Ground-state energy of soft matter on a line with the flat-topped repulsion exp(−(r/3.25)⁸)

Identical classical particles lie on a line at mean density 1, with the pair energy v(r) = exp(−(r/3.25)⁸). They may coincide. Bound e₀, the infimum of the energy per particle e over all periodic configurations, with any cell and any number of particles in it.

Bounds are rounded outwards (lower ones down, upper ones up) after allowing for numerical error, which can move even a round value. Unless stated otherwise, gaps come from the printed bounds, and shares of the gap are rounded so that they add up.

Poisson summation gives, for any smooth and rapidly falling radial h,
e = [ĥ(0) − h(0)]/2 + ½ Σ n (v − h)(r) + ½ Σ m ĥ(k),
where n is the mean number of partners at distance r, m ≥ 0 is the Bragg intensity at |k| > 0 (1 for each reciprocal vector of a lattice), and transforms use exp(−2πik·x). The first term is Cohn and Kumar's bound if h ≤ v and ĥ ≥ 0. Numerically v̂(0) = 6.121, and v̂ dips to −1.1 at k = 0.23, so h = v isn't allowed. The evenly spaced crystal has its first Bragg shell at 1.000, and putting that at the dip would take (1.000/0.23) = 4.3 particles per site.

The best trial crystal from a wider scan, and four of its rivals, with each pair on a site costing v(0) = 1. Both v and e use the unrounded r, and e covers all shells, with the tail bounded.
crystal | per site | first three r (n) on other sites | v(r) | e, at most
evenly spaced | 4 | 4 (8), 8 (8), 12 (8) | 0.00517, <10⁻¹², <10⁻¹² | 1.5207
evenly spaced | 5 | 5 (10), 10 (10), 15 (10) | <10⁻¹², <10⁻¹², <10⁻¹² | 2.001
evenly spaced | 2 | 2 (4), 4 (4), 6 (4) | 0.980, 0.00517, <10⁻¹² | 2.470
evenly spaced | 6 | 6 (12), 12 (12), 18 (12) | <10⁻¹², <10⁻¹², <10⁻¹² | 2.501
evenly spaced | 1 | 1 (2), 2 (2), 3 (2) | 1.00, 0.980, 0.590 | 2.58
Thick alternating slabs of two crystals do better: evenly spaced with 4 per site (volume 0.98 per particle, e ≤ 1.54537) and evenly spaced with 3 per site (volume 1.28 per particle, e ≤ 1.06724). The lever rule gives them 14/15 and 1/15 of the particles, so e₀ ≤ 1.5135.

A certificate of degree 3. With x = 0.06πr² and y = πk²/0.06, the transform takes x, x², x³ times e⁻ˣ to 0.5 − y, 0.75 − 3y + y², 1.875 − 11.25y + 7.5y² − y³ times 0.06^(−1/2) e⁻ʸ. So
h = (0.9999 + 0.1024x + 0.1161x² − 0.08535x³) e⁻ˣ has
ĥ = 0.06^(−1/2) (0.97814375 + 0.5094875y − 0.524025y² + 0.08535y³) e⁻ʸ.
Interval arithmetic proves h ≤ v and ĥ ≥ 0. It's nearly tight at r = 0 (v = 1.000, h = 0.9999), r = 3.88 (v = 0.01614, h = 0.01611) and k = 0.26 (ĥ = 0.00013). With ĥ(0) = 3.9933 it gives e₀ ≥ 1.496.

Higher degrees, verified in the same way, with the best of five widths. Gaps are relative to the upper bound. The shells (uncertified) are the first with a weight over 0.001 in the relaxed optimum, the cheapest n, m ≥ 0 that obey Poisson's formula to that degree. No configuration need have them.
degree | x/πr² | r (n) | k (m) | lower bound | gap | seconds (for that width)
3 | 0.06 | 0 (2.87), 3.882 (7.84) | 0.259 (2.03) | 1.4970 | 1.1% | 0.03
7 | 0.06 | 0 (2.89), 3.885 (7.77), 7.771 (7.78) | 0.257 (2), 0.515 (2) | 1.5025 | 0.73% | 0.06
15 | 0.05 | 0 (2.89), 3.885 (7.77), 7.77 (7.77) | 0.257 (2), 0.515 (2) | 1.5025 | 0.73% | 0.1
Degrees 27 and 41 gave no better verified bound. So 1.5025 ≤ e₀ ≤ 1.5135.

The gap, from unrounded values, shell by shell in the best trial state (within a slab, m is multiplied by its density):
crystal, per site | shell | n or m | share of gap
evenly spaced, 4 | r = 0 | 3 | under 0.1%
evenly spaced, 4 | r = 3.92 | 8 | 9.8%
evenly spaced, 4 | k = 0.255 | 2.04 | 0.1%
evenly spaced, 4 | k = 0.51 | 2.04 | 1.6%
evenly spaced, 3 | r = 0 | 2 | under 0.1%
evenly spaced, 3 | r = 3.84 | 6 | 1.1%
evenly spaced, 3 | k = 0.26 | 1.56 | under 0.1%
evenly spaced, 3 | k = 0.521 | 1.56 | 0.1%
The density difference between the slabs, which is intensity near k = 0, supplies 82.0%. Farther shells supply 5.3%.

The last h also proves e₀ ≥ 2.0025ρ − 0.5 at every density ρ. If no two particles are closer than r₀, h ≤ v is only needed beyond it, and degree 41 gives e ≥ 1.5051 for r₀ = 0.05, e ≥ 1.5127 for r₀ = 0.1 and e ≥ 1.5422 for r₀ = 0.2. So no configuration that keeps all particles 0.2 apart can reach e₀.

The relaxed optimum ignores that particles are indivisible. Its shells, unrounded, give the count X in a random interval of length 3.9 the variance 0.058, but an integer with that mean has at least 0.09. Averaging (X − 3)(X − 4) ≥ 0 gives Yamada's condition Σ n γ(r) ≥ 11.4, where γ is the overlap of two such windows, which ends at r = 3.9. So h + λγ ≤ v adds 5.7λ to the bound. With λ ≈ 0.015 and a new h of degree 15, 1.5026 ≤ e₀ ≤ 1.5135, which closes 0.91% of the gap. The first shells move to r (n) = 0 (2.88), 3.877 (7.75), 7.754 (7.75), 11.638 (7.75).